Glauber dynamics of a lattice gas on the stack of honeycomb layers

Every site of the stack of honeycomb layers (each site has 3 in-plane bonds and 2 interlayer bonds) has a particle (●) or none (○). A configuration's weight has a factor 1/2 per in-plane bond with both ends occupied, 3/2 per interlayer bond with both ends occupied and 1/2 per particle. At rate 1 each site is redrawn given the rest. Bound the generator's least nonzero decay rate Δ, for all large periodic systems whose sides are multiples of 6 cells.

All bounds and ranges are rounded outwards (lower limits down, upper ones up). The percentage width comes from the printed bounds.

Dobrushin's bound. A one-site difference between two coupled copies heals at rate 1. It spreads to a neighbour no faster than its influence, the total variation by which it changes that neighbour's law. So Δ ≥ 1 − Σ influence. Throughout, outside neighbours are treated as independent, even if shared or adjacent, which only adds cases. A site's law, as one neighbour (the partner) changes, with one row for each value of its odds:
other neighbours | odds ●:○ without the partner | P(●) if the partner is ●, ○ | influence
in-plane bond (largest only):
in-plane ●●, interlayer ●● | 9:32 | 9/73, 9/41 | 288/2993
in-plane ●●, interlayer ●○ | 3:16 | 3/35, 3/19 | 48/665
in-plane ●○, interlayer ●● | 9:16 | 9/41, 9/25 | 144/1025
in-plane ●○, interlayer ●○ | 3:8 | 3/19, 3/11 | 24/209
in-plane ●○, interlayer ○○ | 1:4 | 1/9, 1/5 | 4/45
in-plane ○○, interlayer ●● | 9:8 | 9/25, 9/17 | 72/425
in-plane ○○, interlayer ●○ | 3:4 | 3/11, 3/7 | 12/77
in-plane ○○, interlayer ○○ | 1:2 | 1/5, 1/3 | 2/15
interlayer bond:
in-plane ●●●, interlayer ● | 3:32 | 9/73, 3/35 | 96/2555
in-plane ●●●, interlayer ○ | 1:16 | 3/35, 1/17 | 16/595
in-plane ●●○, interlayer ● | 3:16 | 9/41, 3/19 | 48/779
in-plane ●●○, interlayer ○ | 1:8 | 3/19, 1/9 | 8/171
in-plane ●○○, interlayer ● | 3:8 | 9/25, 3/11 | 24/275
in-plane ●○○, interlayer ○ | 1:4 | 3/11, 1/5 | 4/55
in-plane ○○○, interlayer ● | 3:4 | 9/17, 3/7 | 12/119
in-plane ○○○, interlayer ○ | 1:2 | 3/7, 1/3 | 2/21
Here 1 − (3·72/425 + 2·12/119) gives Δ ≥ 0.290.

Pairs. Minus the generator is a sum H of projectors hₓ = 1 − (conditional average over site x), which commute unless adjacent, so H² ≥ H + Σ{h,h′} over bonds. Also {h,h′} ≥ −c(h + h′), with c the two sites' maximal correlation given the rest. The largest distinct values:
bond | their odds without each other | joint weights | c²
in-plane | 9:8, 9:8 | [[81,144], [144,128]] | 10368²/(225·272·225·272) = 5184/180625
interlayer | 3:4, 3:4 | [[27,24], [24,32]] | 288²/(51·56·51·56) = 144/14161
So the largest c on each bond equals the largest influence, and this gains nothing on Dobrushin.

The coefficient of h may depend on the other sites, which h leaves alone. An exact check shows {h,h′} + ah + a′h′ ≥ 0 with these a, listed by the site's odds without its partner, for partner ●, ○:
interlayer bond: 3:32 → −0.03, 0.11; 1:16 → −0.03, 0.09; 3:16 → 0.03, 0.09; 3:8 → 0.06, 0.11; 3:4 → 0.08, 0.14; 1:8 → 0, 0.09; 1:4 → 0.04, 0.09; 1:2 → 0.06, 0.13
in-plane bond: 9:32 → 0.22, 0.08; 3:16 → 0.17, 0.07; 9:16 → 0.22, 0.12; 9:8 → 0.22, 0.14; 1:8 → 0.13, 0.05; 3:8 → 0.21, 0.1; 3:4 → 0.23, 0.13; 1:4 → 0.18, 0.08; 1:2 → 0.23, 0.11
Over its bonds, a site's a add up, for example, to −2·0.03 + 3·0.22 = 0.6 amid in-plane ●●●, interlayer ●●; 2·0.03 + 0.08 + 2·0.22 = 0.58 amid in-plane ●●○, interlayer ●●; 0.09 + 0 + 0.07 + 2·0.21 = 0.58 amid in-plane ●●○, interlayer ●○; 2·0.06 + 2·0.12 + 0.22 = 0.58 amid in-plane ●○○, interlayer ●●; 0.11 + 0.04 + 2·0.1 + 0.23 = 0.58 amid in-plane ●○○, interlayer ●○; 2·0.09 + 2·0.08 + 0.23 = 0.57 amid in-plane ●○○, interlayer ○○; 0.14 + 0.06 + 3·0.13 = 0.59 amid in-plane ○○○, interlayer ●○; 2·0.13 + 3·0.11 = 0.59 amid in-plane ○○○, interlayer ○○. The largest possible sum is 0.6, so Δ ≥ 0.4.

Clusters. A semidefinite program shares the products in H² among the bonds and the connected sets of k sites, so that each set's Σb{h,h′} + Σah is ≥ 0 for every boundary. Then Δ ≥ 1 − Σa, summed over the sets that contain a site.
k | shapes | boundary cases | Δ ≥ (each a constant) | Δ ≥ (each a depends on the neighbours) | unknowns in the latter | seconds
2 | 2 | 81 | 0.290 | 0.443 | 34 | 0.05
3 | 3 | 927 | 0.316 | 0.451 | 163 | 2
Without the positive products of non-neighbours, k = 3 gives 0.447.

Upper bound. Δ ≤ ⟨H²⟩/⟨H⟩ for any test function. Take Σεₓuₓ, with u = 1, 0 on ●, ○ and ε changing sign across in-plane bonds only. With dₓ = hₓuₓ, the ratio is 1 + 2Σ_bonds Re(ε*ε′)⟨dd′⟩/Σ_sites |ε|²⟨d²⟩. Each average lies between its extremes over all boundary conditions of a surrounding patch:
patch | ⟨d²⟩ | ⟨dd′⟩ in-plane | ⟨dd′⟩ interlayer | Δ ≤
10 sites (0.02 s) | 0.153 to 0.225 | 0.0149 to 0.0299 | −0.0208 to −0.0099 | 0.714
14 sites (0.05 s) | 0.166 to 0.219 | 0.0169 to 0.0296 | −0.0206 to −0.0112 | 0.667
20 sites (1 s) | 0.169 to 0.206 | 0.0193 to 0.0286 | −0.0194 to −0.0123 | 0.600
Per cell, the last is 1 + (−6·0.0193 − 4·0.0123)/(2·0.206). So 0.451 ≤ Δ ≤ 0.600, a width of 25% of the upper bound.